Band minimum with Rashba spin–orbit coupling, in a square lattice with plane group p4

A spin-½ particle in the infinite plane has H = p² + 1.5 p₁σy − 1.5 p₂σx + V, where p₁ and p₂ are the components of −i∇ along ∇x and across it (on the side of ∇y), and

V = 0.8 C₁ + 0.2 C₂ + 0.3 C₃
C₁ = cos x cos y
C₂ = cos(2x + y) + cos(x − 2y)
C₃ = cos(2x − y) + cos(x + 2y)

Lengths are in units of a/2π and energies of (2πħ/a)²/2m, for a square of side a. Reciprocal vectors G = (h, j) have integer entries, and |G|² = h² + j². Bound its least energy E₁ over all Bloch vectors.

Bounds are rounded outwards (lower ones down, upper ones up), and squared distances are rounded up. Percentages come from the printed numbers.

Term by term V ≥ −(0.8×1 + 0.2×2 + 0.3×2) = −1.8, and subdividing the cell proves V ≥ v = −0.94. First bound E₀, the least energy of p² + V, whose eigenfunction is positive and so fully symmetric.

function | t = p² | mean square
f₁ = 1 | 0 | 1
f₂ = cos x + cos y | 1 | 1
f₃ = cos x cos y | 2 | 1/4
f₄ = cos 2x + cos 2y | 4 | 1
f₅ = cos(2x + y) + cos(x − 2y) | 5 | 1
f₆ = cos(2x − y) + cos(x + 2y) | 5 | 1
f₇ = cos 2x cos 2y | 8 | 1/4
f₈ = cos 3x + cos 3y | 9 | 1
f₉ = cos(3x + 2y) + cos(2x − 3y) | 13 | 1
f₁₀ = cos(3x − 2y) + cos(2x + 3y) | 13 | 1

C₁f₁ = f₃
C₂f₁ = f₅
C₃f₁ = f₆
Vf₁ = 0.8 f₃ + 0.2 f₅ + 0.3 f₆
C₁f₃ = (1/4) f₁ + (1/4) f₄ + (1/4) f₇
C₂f₃ = (1/4) f₂ + (1/4) f₆ + (1/4) f₈ + (1/4) f₉
C₃f₃ = (1/4) f₂ + (1/4) f₅ + (1/4) f₈ + (1/4) f₁₀
Vf₃ = 0.2 f₁ + 0.125 f₂ + 0.2 f₄ + 0.075 f₅ + 0.05 f₆ + 0.2 f₇ + 0.125 f₈ + 0.05 f₉ + 0.075 f₁₀

Orthogonal to f₁ and f₃, p² + V ≥ t + v ≥ 1 − 0.94 = 0.06. So E = −0.119 is a lower bound if the Schur complement of p² + V − E on f₁ and f₃ is nonnegative. Each other function lowers that by at most the product of its couplings over t + v − E, which leaves [[a, b], [b, c]], with
a = 0.119 − 0.13/4.179 ≥ 0.0878
c = 0.52975 − 0.015625/0.179 − 0.04/3.179 − 0.008125/4.179 − 0.01/7.179 − 0.015625/8.179 − 0.008125/12.179 ≥ 0.4239
|b| = |0.2 − 0.03/4.179| ≤ 0.1929
As a > 0 and ac ≥ b², E₀ ≥ −0.119. From above, f₁ + u f₃ has energy (0.4 u + 0.5 u²)/(1 + 0.25 u²), and u = −0.39 gives E₀ ≤ −0.077. More functions give −0.1017 ≤ E₀ ≤ −0.1016.

Without V the least energy is min [p² − 1.5 |p|] = −0.5625, so E₁ ≥ −1.503. Multiplying the minimizing spinor plane wave by that eigenfunction gives E₁ ≤ E₀ − 0.5625 ≤ −0.664. Completing squares, H = (p₁ + 0.75σy)² + (p₂ − 0.75σx)² − 1.125 + V. A gauge field, even a matrix one, can't bring the kinetic energy below that of the spinor's modulus, so this diamagnetic inequality gives E₁ ≥ E₀ − 1.125 ≥ −1.227. Or give a share s of p² to the spin terms and the rest to V, and add the two parts' least energies. These rows include the best of s = 0.1, 0.2, …, 0.9:

s | spin part ≥ | lattice part ≥ | E₁ ≥
0.6 | −0.938 | −0.231 | −1.169
0.8 | −0.704 | −0.371 | −1.075

V's symmetries, with the spin turned to match, and time reversal leave 1/4 of the zone, a triangle with corners Γ = (0, 0), M = (1/2, 1/2) and M′ = (1/2, −1/2). Keep 138 spinor waves, and use H ≥ p² − 1.5 |p| − 0.94 on the rest, with |p| ≥ |G| − max |k|, in a Schur complement at energy 0.5, to get a lower matrix. Cut the domain into cells, and let μ be the lower matrix's least eigenvalue at k, which is at most the lowest band there. For any point c, μ − |k − c|² is concave in k, so its least value at the corners bounds the whole cell. With rounded entries, eight triangles give E₁ ≥ −0.802:

corners | μ there | c | squared distance to c | least difference
Γ, (1/8, 1/8), (1/4, 0) | −0.780, −0.793, −0.786 | (0.14, 0.04) | 0.022, 0.008, 0.014 | −0.802
Γ, (1/4, 0), (1/8, −1/8) | −0.780, −0.786, −0.793 | (0.14, −0.04) | 0.022, 0.014, 0.008 | −0.802
(1/8, −1/8), (1/4, 0), (1/4, −1/4) | −0.793, −0.786, −0.779 | (0.21, −0.11) | 0.008, 0.014, 0.022 | −0.801
(1/8, 1/8), (1/4, 1/4), (1/4, 0) | −0.793, −0.779, −0.786 | (0.21, 0.11) | 0.008, 0.022, 0.014 | −0.801
(1/4, −1/4), (1/2, 0), M′ | −0.779, −0.715, −0.733 | (0.39, −0.27) | 0.020, 0.085, 0.065 | −0.800
(1/4, 0), (1/4, 1/4), (1/2, 0) | −0.786, −0.779, −0.715 | (0.25, 0.11) | 0.013, 0.020, 0.075 | −0.799
(1/4, 0), (1/2, 0), (1/4, −1/4) | −0.786, −0.715, −0.779 | (0.25, −0.11) | 0.013, 0.075, 0.020 | −0.799
(1/4, 1/4), M, (1/2, 0) | −0.779, −0.733, −0.715 | (0.39, 0.27) | 0.020, 0.065, 0.085 | −0.800

Ritz's value at about (0.117, −0.117), found by the bisection below, gives E₁ ≤ −0.792597. The slack is the distance to the best upper bound, as a share of E₀ − E₁ ≈ 0.691. Now bisect the worst cell repeatedly, each half keeping its parent's bound if that is better. Here the corner values and distances aren't rounded.

method | E₁ ≥ | slack | time
diamagnetic | −1.227 | 63% | –
sharing, s = 0.8 | −1.075 | 41% | –
one triangle | −0.986 | 28% | 25 ms
eight triangles | −0.8002 | 1.1% | 0.2 s
30 triangles | −0.7941 | 0.22% | 0.9 s
120 triangles | −0.792626 | 0.0042% | 3.4 s

So −0.792626 ≤ E₁ ≤ −0.792597. At Γ the band is at least −0.780, so the minimum isn't there. The spin terms gain between 1.22 and 1.23 times what they do without V. At other couplings:

spin–orbit terms times | E₀ − E₁ | without V | a near-best k
0.5 | [0.156, 0.157] | 0.141 | (0.39, 0)
1 | [0.690, 0.692] | 0.563 | (0.12, −0.12)
1.5 | [1.481, 1.482] | 1.266 | (0.20, 0)